Spin conditions in density-matrix bounds: HBCH with B–H1 at 1.4 Å, (7e, 8o)

The model geometry is linear, with these bond lengths in Å: B–C 1.36; B–H1 1.19; C–H2 1.08. From there B–H1 is set to 1.4 Å, the pieces moving rigidly. H is the Coulomb Hamiltonian of 7 electrons in the 8 natural orbitals of a ²B₁ CASSCF/cc-pVDZ solution, with 3 inner orbitals (3 a₁) kept full. This finite model is defined by its integrals in double precision, and its lower bounds say nothing about the continuum.

Orbitals (C2v labels; main atomic weights):
1 (a₁): σ(B–C); C 2p 31%, C 2s 26%, B 2s 24%
2 (a₁): σ(B–H1); H1 1s 48%, B 2p 32%
3 (b₂): π(B–C); C 2p 61%, B 2p 39%
4 (b₁): π(B–C); C 2p 67%, B 2p 33%
5 (b₂): π*(B–C); B 2p 59%, C 2p 39%
6 (a₁): σ*(B–H1); B 2s 44%, H1 1s 43%
7 (b₁): π*(B–C); B 2p 64%, C 2p 33%
8 (a₁): σ*(B–C); B 2p 41%, C 2s 31%

The determinant Φ with occupations |22210000⟩ and unpaired spins up lies at −63.5776 hartree. E is H's lowest doublet eigenvalue, in millihartree (mEh) from there, and −E will be called the correlation energy. How much does each way of imposing the spin tighten the lower bound, and can the bounds order the doublet and the quartet of this H?

Energy bounds are rounded outwards (lower ones down, upper ones up). The gaps and percentages that follow come from the printed numbers.

⟨H⟩ is linear in the one- and two-electron density matrices (the moments), so its minimum under conditions that every state obeys is a lower bound, here certified in interval arithmetic. The minimizing moments are called the optimum. With annihilators a, occupations n = a†a and their total N, ⟨B†B⟩ ≥ 0 for any linear combination B of monomials aa (D), a†a† (Q) or a†a (G). For aaa (T1) or a†aa (T2), the three-electron terms cancel in ⟨B†B + BB†⟩ ≥ 0. T2′ is ⟨B†B + CC†⟩ ≥ 0, where C is of type a†aa and B adds single annihilators to it.

Full CI (588 ²B₁ functions) gives a state Ψ with the leading weights |22210000⟩ 0.931, |22012000⟩ 0.018, |22101010⟩ 0.013, |20210200⟩ 0.012, |12111001⟩ 0.0043, |12111100⟩ 0.0038 and occupations 1.980, 1.963, 1.936, 0.983, 0.063, 0.040, 0.021, 0.015. Another doublet lies only about 1.9 mEh higher, so an optimum may resemble a mixture of states more than Ψ. Ψ proves E ≤ −88.715 and is numerically exact, so a lower bound's gap to that is its own slack. The lowest quartet (⁴B₁, led by |22111000⟩ 0.944, |20111200⟩ 0.014) is at most 150.110 and the lowest sextet (⁶B₁, led by |21111100⟩ 0.961, |11121010⟩ 0.0084) is at most 506.3.

With only ⟨X(N − 7)⟩ = 0, for X = 1 or a†a, every spin is admitted. ⟨X(S_z − 1/2)⟩ = 0 admits every S ≥ 1/2. ⟨S²⟩ = 3/4 can also be put on spin-averaged moments. One can also fix ⟨S²⟩ together with any S_z of the doublet. In the top component, S_z = 1/2, which is Ψ's and has 4 ↑ and 3 ↓ electrons, ⟨S₋S₊⟩ = 3/4 − 1/2×3/2 = 0, so ⟨XS₊⟩ = 0 as well.

Lower bounds on E, with gaps over the correlation energy (– was not run):
imposed | moments | DQG | DQG+T1 | DQG+T1+T2′ | seconds | ⟨S²⟩ at DQG
no spin | 352 | −117.4 (32%) | −107.04 (21%) | −91.16 (2.8%) | 0.1/0.3/2.3 | 0.79
S², averaged | 352 | −117.3 (32%) | −106.83 (20%) | −90.84 (2.4%) | 0.2/0.4/2.2 | 0.75
S_z = 1/2 alone | 876 | −109.3 (23%) | −97.83 (10%) | – | 0.6/1.2 | 0.83
S², S_z = 1/2, S₊ | 876 | −107.57 (21%) | −97.16 (9.5%) | −89.282 (0.64%) | 0.6/1.4/10 | 0.75

The top component closes 34% of the averaged DQG gap.

With S_z = 1/2 alone, the DQG optimum breaks ⟨XS₊⟩ = 0 for X = a†₄↓a₄↑.
term of XS₊ | Ψ | that optimum
a†₁↑a†₄↓a₄↑a₁↓ | 0.000 | −0.005
a†₂↑a†₄↓a₄↑a₂↓ | 0.000 | 0.001
a†₃↑a†₄↓a₄↑a₃↓ | 0.000 | 0.021
n₄↓ − n₄↑n₄↓ | 0.001 | 0.027
a†₄↓a†₅↑a₅↓a₄↑ | 0.000 | 0.003
a†₄↓a†₆↑a₆↓a₄↑ | 0.000 | 0.000
a†₄↓a†₇↑a₇↓a₄↑ | 0.000 | −0.004
a†₄↓a†₈↑a₈↓a₄↑ | 0.000 | 0.000
sum | 0.001 (0 before rounding) | 0.043

Even in the top component, the DQG optimum violates T1, for example on orbitals 1 [σ(B–C)], 3, 4 [π(B–C)] and 5, 7 [π*(B–C)]. Take B₁ = a₄↑a₃↑a₁↓ and B₂ = a₇↑a₅↑a₁↓ (braces are anticommutators).
rounded mean of | Ψ | DQG
{B₁†, B₁} = n₁↓n₃↑n₄↑ + (1−n₁↓)(1−n₃↑)(1−n₄↑) = 1 − n₁↓ − n₃↑ − n₄↑ + n₁↓n₃↑ + n₁↓n₄↑ + n₃↑n₄↑ | 0.952 | 0.950
{B₂†, B₂} = n₁↓n₅↑n₇↑ + (1−n₁↓)(1−n₅↑)(1−n₇↑) | 0.009 | −0.001
{B₁†, B₂} = [n₁↓ + (1−n₁↓)]a†₃↑a†₄↑a₇↑a₅↑ = a†₃↑a†₄↑a₇↑a₅↑ | −0.064 | −0.073
The last column's −0.001 for B₂ is already impossible, and the cross term makes it worse. For B = B₁ + 8B₂, ⟨B†B + BB†⟩ = 0.950 − 64×0.001 − 16×0.073 = −0.282, against 0.504 in Ψ. Alone, this 2×2 block gives E ≥ −107.50, closing 0.4% of the gap.

There too, the DQG optimum violates T2, for example on orbitals 1 [σ(B–C)], 3, 4 [π(B–C)] and 5, 7 [π*(B–C)]. Take B₁ = a†₅↑a₄↑a₁↓ and B₂ = a†₃↑a₇↑a₁↓.
rounded mean of | Ψ | DQG
{B₁†, B₁} = n₁↓n₄↑(1−n₅↑) + (1−n₁↓)(1−n₄↑)n₅↑ = n₅↑ + n₁↓n₄↑ − n₁↓n₅↑ − n₄↑n₅↑ | 0.952 | 0.948
{B₂†, B₂} = n₁↓(1−n₃↑)n₇↑ + (1−n₁↓)n₃↑(1−n₇↑) | 0.009 | −0.001
{B₁†, B₂} = −[n₁↓ + (1−n₁↓)]a†₃↑a†₄↑a₇↑a₅↑ = −a†₃↑a†₄↑a₇↑a₅↑ | 0.064 | 0.073
The last column's −0.001 for B₂ is already impossible, and the cross term makes it worse. For B = B₁ − 8B₂, ⟨B†B + BB†⟩ = 0.948 − 64×0.001 − 16×0.073 = −0.284, against 0.504 in Ψ. Alone, this 2×2 block gives E ≥ −107.52, closing 0.3% of the gap.

With averaged moments, the DQG optimum violates T1, for example on orbitals 4 [π(B–C)] and 7 [π*(B–C)]. For B = a₇↑a₄↓a₄↑, {B†, B} = n₄↑n₄↓n₇↑ + (1−n₄↑)(1−n₄↓)(1−n₇↑) = 1 − n₄↑ − n₄↓ − n₇↑ + n₄↑n₄↓ + n₄↑n₇↑ + n₄↓n₇↑ has the mean 0.010 in the averaged Ψ, but −0.007 in that optimum.

The quartet is bounded with averaged moments and ⟨S²⟩ = 15/4. With the top component's bounds and the two trial energies, that encloses its height above the doublet.
conditions | quartet ≥ | at least | at most
DQG | 57.3 | 57.3 − (−88.715) = 146.015 | 150.110 − (−107.57) = 257.680
DQG+T1 | 94.7 | 94.7 − (−88.715) = 183.415 | 150.110 − (−97.16) = 247.270
DQG+T1+T2′ | 104.2 | 104.2 − (−88.715) = 192.915 | 150.110 − (−89.282) = 239.392
DQG proves that the doublet is the lower of the two in these orbitals, and the last rung pins the splitting to a width of 46.477, or 19% of the trial energies' difference.